The order of the levels of a one-electron model of Ts⁺

In the continuum in three dimensions, H = −½∇² + V(r) in atomic units, with V(r) = −(2 + 115/(1 + 5.1(e^(1.4r) − 1)))/r. The parameters are round model values. A level's label starts with its number of radial nodes plus ℓ + 1. In what order do the bound levels come, as 116 spin-½ particles fill them, and how short a proof does each step have?

Bounds are rounded outwards (lower ones down, upper ones up), and each staircase's heights away from the curve that it bounds, sometimes with an extra margin. Gaps between levels come from the printed numbers.

At a fixed energy ε, w = √r times the radial function obeys w″ = Qw in the variable ln r, with Q = (ℓ + ½)² + 2r²(V − ε). By Sturm's theorem its zeros count the sector's levels below ε, and raising Q can only remove zeros. So a staircase above Q can prove that one level is below ε, and a staircase below Q that the next is above. The table lists consecutive levels from a validated integration, leaving out the deepest, with the running number of states. It then gives the gap to the next level, between the middles of their intervals and relative to the lower one's binding energy, a separating ε, and the fewest steps found for the two staircases, with at most 60 each and round radii.

level | E between | states | gap | ε | steps
5d | −11.75 and −11.74 | 78 | 62% | −7 | 17 + 14
5f | −4.493 and −4.492 | 92 | 8.7% | – | none found
6s | −4.103 and −4.102 | 94 | 26% | – | none found
6p | −3.026 and −3.025 | 100 | 58% | −1.8 | 29 + 39
6d | −1.285 and −1.284 | 110 | 48% | – | none found
7s | −0.6695 and −0.6694 | 112 | 33% | – | none found
7p | −0.4504 and −0.4503 | 118 | 46% | – | none found
8s | −0.2419 and −0.2418 | 120 | 9.8% | – | none found
7d | −0.2183 and −0.2182 | 130 | 13% | – | none found
8p | −0.1910 and −0.1909 | 136 | – | – | –
In this model the 116 particles leave two places free in 7p.

One of these pairs of staircases is written out below. On a step of height ±k², let a be k times its length in ln r. Then y = w′/w becomes k(y + k tanh a)/(k + y tanh a) for +k², and k(y − k tan a)/(k + y tan a) for −k². A finite first step starts w at y = k, and the last step adds a zero if it's entered with y < −k. A wall is an infinitely high step, which starts w at zero or ends the count. Each row gives the radius where a step ends, its height (proved in interval arithmetic), a, the new y and the zeros so far. The proof itself uses unrounded a and y.

For 5d < −7, Q = 6.25 − 4r + 14r² − 2300r/(51e^(1.4r) − 41), and a staircase above Q must give at least three zeros:
r | height | a | y | zeros
0.024 | 6.3 | – | 2.510 | 0
0.036 | 1.5 | 0.4966 | 1.583 | 0
0.046 | −0.4 | 0.1550 | 1.067 | 0
0.055 | −1.8 | 0.2397 | 0.6185 | 0
0.064 | −2.9 | 0.2581 | 0.1542 | 0
0.073 | −3.9 | 0.2598 | −0.3633 | 0
0.089 | −4.8 | 0.4342 | −1.494 | 0
0.16 | −6.2 | 1.460 | 5.428 | 1
0.2 | −10.1 | 0.7092 | 1.095 | 1
0.47 | −11.3 | 2.872 | 2.224 | 2
0.56 | −9.8 | 0.5485 | 0.2169 | 2
0.64 | −8.1 | 0.3800 | −0.8928 | 2
0.74 | −5.6 | 0.3436 | −2.011 | 2
0.86 | −2.1 | 0.2178 | −3.365 | 2
1.05 | 4.2 | 0.4091 | −7.071 | 2
1.65 | 29.8 | 2.467 | 6.106 | 3
∞ | wall | – | – | 3

For 5f > −7, Q = 12.25 − 4r + 14r² − 2300r/(51e^(1.4r) − 41), and a staircase below Q must give at most one zero:
r | height | a | y | zeros
0.059 | 2.63 | – | 1.622 | 0
0.08 | 0.55 | 0.2258 | 1.203 | 0
0.097 | −0.82 | 0.1745 | 0.8451 | 0
0.115 | −2.02 | 0.2419 | 0.4311 | 0
0.135 | −3.11 | 0.2828 | −0.07591 | 0
0.16 | −4.17 | 0.3469 | −0.8253 | 0
0.195 | −5.25 | 0.4533 | −2.355 | 0
0.45 | −6.56 | 2.142 | 0.6714 | 1
0.53 | −5.62 | 0.3879 | −0.2664 | 1
0.61 | −4.38 | 0.2942 | −0.9367 | 1
0.69 | −2.79 | 0.2058 | −1.456 | 1
0.81 | −0.91 | 0.1530 | −2.096 | 1
1 | 2.34 | 0.3223 | −2.827 | 1
∞ | 8.37 | – | k ≈ 2.893 | 1